Closed-form bounds for a C₂₃H₁₇ radical with four hexagons in the Hubbard model

The molecule is C₂₃H₁₇, with the SMILES C=Cc1cccc2cc3ccc([CH]c4ccccc4)cc3cc12. Its 23 carbons, numbered in that order, have one π orbital each, and the 26 bonds are 1–2–…–19, 20–21–22–23, 3–23, 7–23, 9–21, 12–20 and 14–19. The Hamiltonian is H = −t Σ hᵢⱼ + U Σ nᵢ↑nᵢ↓, where hᵢⱼ = Σσ (c†ᵢσ cⱼσ + h.c.) hops along a bond. Here t = 1 and U = 6, so energies are in units of t.

We bracket E₀, the lowest energy of this finite lattice model with 23 π electrons, from the bond graph and its spectrum. Working figures are rounded, while bounds come from interval arithmetic.

Bounds are rounded outwards (lower ones down, upper ones up), and working figures to the nearest. Gaps and percentages come from the printed bounds, and a percentage after “at least” is rounded down.

The graph is bipartite, with the 12 atoms 1, 3, 5, 7, 9, 11, 13, 15, 17, 19, 20 and 22 on one sublattice and 11 on the other, so by Lieb's theorem the ground state has spin 1/2. Its adjacency matrix A has one zero eigenvalue, and the others are ±x, where y = x² solves y¹¹ − 26y¹⁰ + 289y⁹ − … − 188 = 0. So x = 2.46183, 2.21245, 2.04419, 1.66565, 1.49031, 1.31016, 1.16681, 1 (twice), 0.78962 and 0.41098. Dropping the repulsion gives E₀ ≥ −2Σx ≥ −31.104.

At half filling the repulsion equals 3Σ(nᵢ − 1)². Shared equally among each atom's bonds, it leaves 26 dimers, whose lowest states are singlets at w/2 − √(w²/4 + 4), with w the mean of 6/degree over the two ends.

degrees | bonds | w | energy ≥
1 and 2 | 1 | 9/2 | −0.7604
2 and 2 | 7 | 3 | −1.0000
2 and 3 | 15 | 5/2 | −1.1085
3 and 3 | 3 | 2 | −1.2361

These add up to −28.0962. Give each atom all of its repulsion and half of each hop. Its d neighbours act as one orbital with hopping √d/2, so that star's lowest energy is 1.5 − √(2.25 + d). With one of degree 1, 15 of degree 2 and seven of degree 3, E₀ ≥ −0.3028 − 15×0.5616 − 7×0.7913 = −14.2659.

Langer and Mattis's bound splits H − 34.5 by spin, into two copies of Tσ + 1.5Σsᵢ(nᵢσ − ½), where Tσ is one spin's hopping and sᵢ = 2nᵢ,−σ − 1 = ±1 is conserved. With s the diagonal matrix of those signs, each is at least −½tr√(A² + 2.25 − 1.5(As + sA)). Changing sign on one sublattice reverses only the last term, so by concavity it can be dropped:
E₀ ≥ 34.5 − tr√(A² + 2.25) ≈ 34.5 − 2(2.8828 + 2.6730 + 2.5355 + 2.2415 + 2.1145 + 1.9916 + 1.9004 + 2×1.8028 + 1.6951 + 1.5553) − 1.5 = −13.3906, and the certified bound is E₀ ≥ −13.391.

For upper bounds, let the two spins fill the negative levels of −A with opposite staggered potentials ±Δ. At Δ = 2.6, with ω = √(x² + Δ²), each eigenvalue ±x contributes −x²/ω to the hopping energy and Δ/ω to the total staggered moment.

x | eigenvalues | ω | x²/ω | Δ/ω
2.46183 | 2 | 3.58059 | 1.69263 | 0.72614
2.21245 | 2 | 3.41393 | 1.43381 | 0.76159
2.04419 | 2 | 3.30737 | 1.26345 | 0.78612
1.66565 | 2 | 3.08778 | 0.89851 | 0.84203
1.49031 | 2 | 2.99684 | 0.74112 | 0.86758
1.31016 | 2 | 2.91145 | 0.58958 | 0.89303
1.16681 | 2 | 2.84982 | 0.47773 | 0.91234
1.00000 | 4 | 2.78568 | 0.35898 | 0.93334
0.78962 | 2 | 2.71726 | 0.22946 | 0.95685
0.41098 | 2 | 2.63228 | 0.06417 | 0.98774
0.00000 | 1 | 2.60000 | 0.00000 | 1.00000

The hopping energy is −16.21684, and the moment per atom is m = 0.878270. Each atom's double occupancy is (1 − mᵢ²)/4, and uneven moments only lower the total, so this spin-density wave's repulsion is at most 34.5(1 − m²) ≈ 7.88814, and E₀ ≤ −8.328. A self-consistent unrestricted determinant reaches −8.351, with |n↑ − n↓| = 0.94 (1), 0.90 (13), 0.89 (2, 4, 5, 6, 8, 10, 11, 15, 16, 17, 18, 19, 20, 22) and 0.84 (3, 7, 9, 12, 14, 21, 23) on the atoms in brackets.

A product of singlets puts the six-electron ground state on the hexagons {3, 4, 5, 6, 7, 23}, {9, 10, 11, 12, 20, 21} and {14, 15, 16, 17, 18, 19} (at most −2.6485 each) and the two-electron one on 1–2 (3 − √13 = −0.6056), and leaves one electron on each of atoms 8, 13 and 22. The other seven bonds average to zero, so E₀ ≤ −8.551.

With the product of singlets, −13.391 ≤ E₀ ≤ −8.551, a gap of 57% of that state's binding energy from separate atoms. A matrix-product state of bond dimension 200 reaches −10.597, so at least 42% of that gap is on the upper side. Redoing the closed-form constructions at other U gives:

U | E₀ ≥ | ≤ spin-density wave | ≤ product of singlets | gap to the best of these
0.5 | −28.509 | −28.234 | −23.591 | 0.97%
1 | −26.208 | −25.372 | −21.364 | 3.3%
2 | −22.371 | −19.735 | −17.464 | 13%
4 | −16.934 | −11.953 | −11.834 | 42%
8 | −10.964 | −6.353 | −6.616 | 66%
16 | −6.164 | −3.230 | −3.427 | 80%